Casimir bounds for spins 1/2 and 3/2 on a wheel of 10 with spokes to alternate sites

Sites 1, 3, 5, 7, 9 have spin s = 3/2; sites 2, 4, 6, 8, 10, 11 have spin s = 1/2. H = Σ J Sᵢ·Sⱼ over 15 bonds:
J = 1 on 1–2, 1–10, 1–11, 2–3, 3–4, 3–11, 4–5, 5–6, 5–11, 6–7, 7–8, 7–11, 8–9, 9–10, 9–11
Bound E₀, the lowest of its 65,536 energies, by splitting H into solvable pieces.

Bounds are rounded outwards (lower ones down, upper ones up). Gaps, the slack and its shares come from the printed numbers.

If H is a sum of pieces, E₀ is at least the sum of their lowest eigenvalues. S(A) sums the spins on the sites A, so S(A)² = Σ s(s+1) + 2Σ Sᵢ·Sⱼ. Two such spins of sizes a and b, coupled to c (written a ⊗ b → c), have S(A)·S(B) = [c(c+1) − a(a+1) − b(b+1)]/2. Images are under the 10 symmetries generated by (2 10)(3 9)(4 8)(5 7) and (1 3)(4 10)(5 9)(6 8).

Minimizing each bond, E₀ ≥ −15×(1/2)×(3/2 + 1) = −18.75. That would need S₁₁·S(1,3,5,7,9) = −5×1.25 = −6.25, below its minimum −4.25.

A star is a site with some of its neighbours. A linear program shares the couplings among stars:
  S₁₁·S(1,3,5,7,9) ≥ −(1/2)×(15/2 + 1) = −4.25
  S₂·S(1,3) ≥ −(1/2)×(3 + 1) = −2; likewise S₄·S(3,5), S₆·S(5,7), S₈·S(7,9) and S₁₀·S(1,9)
So E₀ ≥ −4.25 − 5×2 = −14.25. Bicliques such as S(1,3)·S(2,11) gain nothing.

Any state's mean energy bounds E₀ from above. A collinear state with 2, 4, 6, 8, 10, 11 down satisfies every bond and gives −15×0.75 = −11.25. In a coupled state Sᵢ acts as gᵢS(A) (projection theorem), with g = 1 at first. Joining A to B adds the energy K times the product S(A)·S(B), where K = Σ J gᵢgⱼ over the bonds between them:
  Align S(1,3) to 3: g = 1/2.
  Align S(4,8,11) to 3/2: g = 1/3.
  Align S(5,7) to 3: g = 1/2.
  S(1,3) with S₂, 3 ⊗ 1/2 → 5/2: product (8.75 − 12 − 0.75)/2 = −2, K = 2×1×(1/2) = 1, energy −2; g scales by (12 − 2)/8.75 = 8/7 and −1/7.
  S(1,2,3) with S₉, 5/2 ⊗ 3/2 → 4: product (20 − 8.75 − 3.75)/2 = 3.75, K = 0, energy 0; g scales by (8.75 + 3.75)/20 = 5/8 and 3/8.
  S(5,7) with S₆, 3 ⊗ 1/2 → 5/2: product (8.75 − 12 − 0.75)/2 = −2, K = 2×1×(1/2) = 1, energy −2; g scales by (12 − 2)/8.75 = 8/7 and −1/7.
  S(1,2,3,9) with S₁₀, 4 ⊗ 1/2 → 7/2: product (15.75 − 20 − 0.75)/2 = −2.5, K = 1×(5/14) + 1×(3/8) = 41/56, energy −205/112; g scales by (20 − 2.5)/15.75 = 10/9 and −1/9.
  S(1,2,3,9,10) with S(5,6,7), 7/2 ⊗ 5/2 → 6: product (42 − 15.75 − 8.75)/2 = 8.75, K = 0, energy 0; g scales by (15.75 + 8.75)/42 = 7/12 and 5/12.
  S(1,2,3,5,6,7,9,10) with S(4,8,11), 6 ⊗ 3/2 → 9/2: product (24.75 − 42 − 3.75)/2 = −10.5, K = 3×1×(25/108)×(1/3) + 4×1×(5/21)×(1/3) + 2×1×(35/144)×(1/3) = 1075/1512, energy −1075/144.
So E₀ ≤ −2×2 − 205/112 − 1075/144 = −6701/504, with S = 9/2.

method | certified E₀ | relative gap to −13.931
15 bonds | ≥ −18.750 | 35%
+ 51 stars | ≥ −14.250 | 2.3%
+ 5 bicliques | ≥ −14.250 | 2.3%
+ mixtures of S(A)², S(B)², S(A)·S(B) on pairs, ≤ 6 connected sites, stars or bicliques (<0.1 s) | ≥ −14.250 | 2.3%
SDP, ⟨O†O⟩ ≥ 0 for O linear in the spins (9 moments, <0.1 s) | ≥ −25.156 | 81%
SDP, O quadratic (150 moments, 0.1 s) | ≥ −13.966 | 0.25%
collinear | ≤ −11.250 | 19%
coupled | ≤ −13.295 | 4.6%
matrix-product state (55 multiplets kept, S = 9/2, 0.7 s) | ≤ −13.931 | 0

Uncertified ⟨Sᵢ·Sⱼ⟩, averaged over images, in the matrix-product state (coupled state in brackets): −0.98 (−0.92) on 1–2, −0.82 (−0.83) on 1–11. The last split's slack, −13.931 + 14.25 = 0.319, divides among its pieces by how far their means in that state (from unrounded correlations) exceed their minima:
piece | mean | minimum | share with images
S₂·S(1,3) | −1.9635 | −2 | 57%
S₁₁·S(1,3,5,7,9) | −4.113 | −4.25 | 43%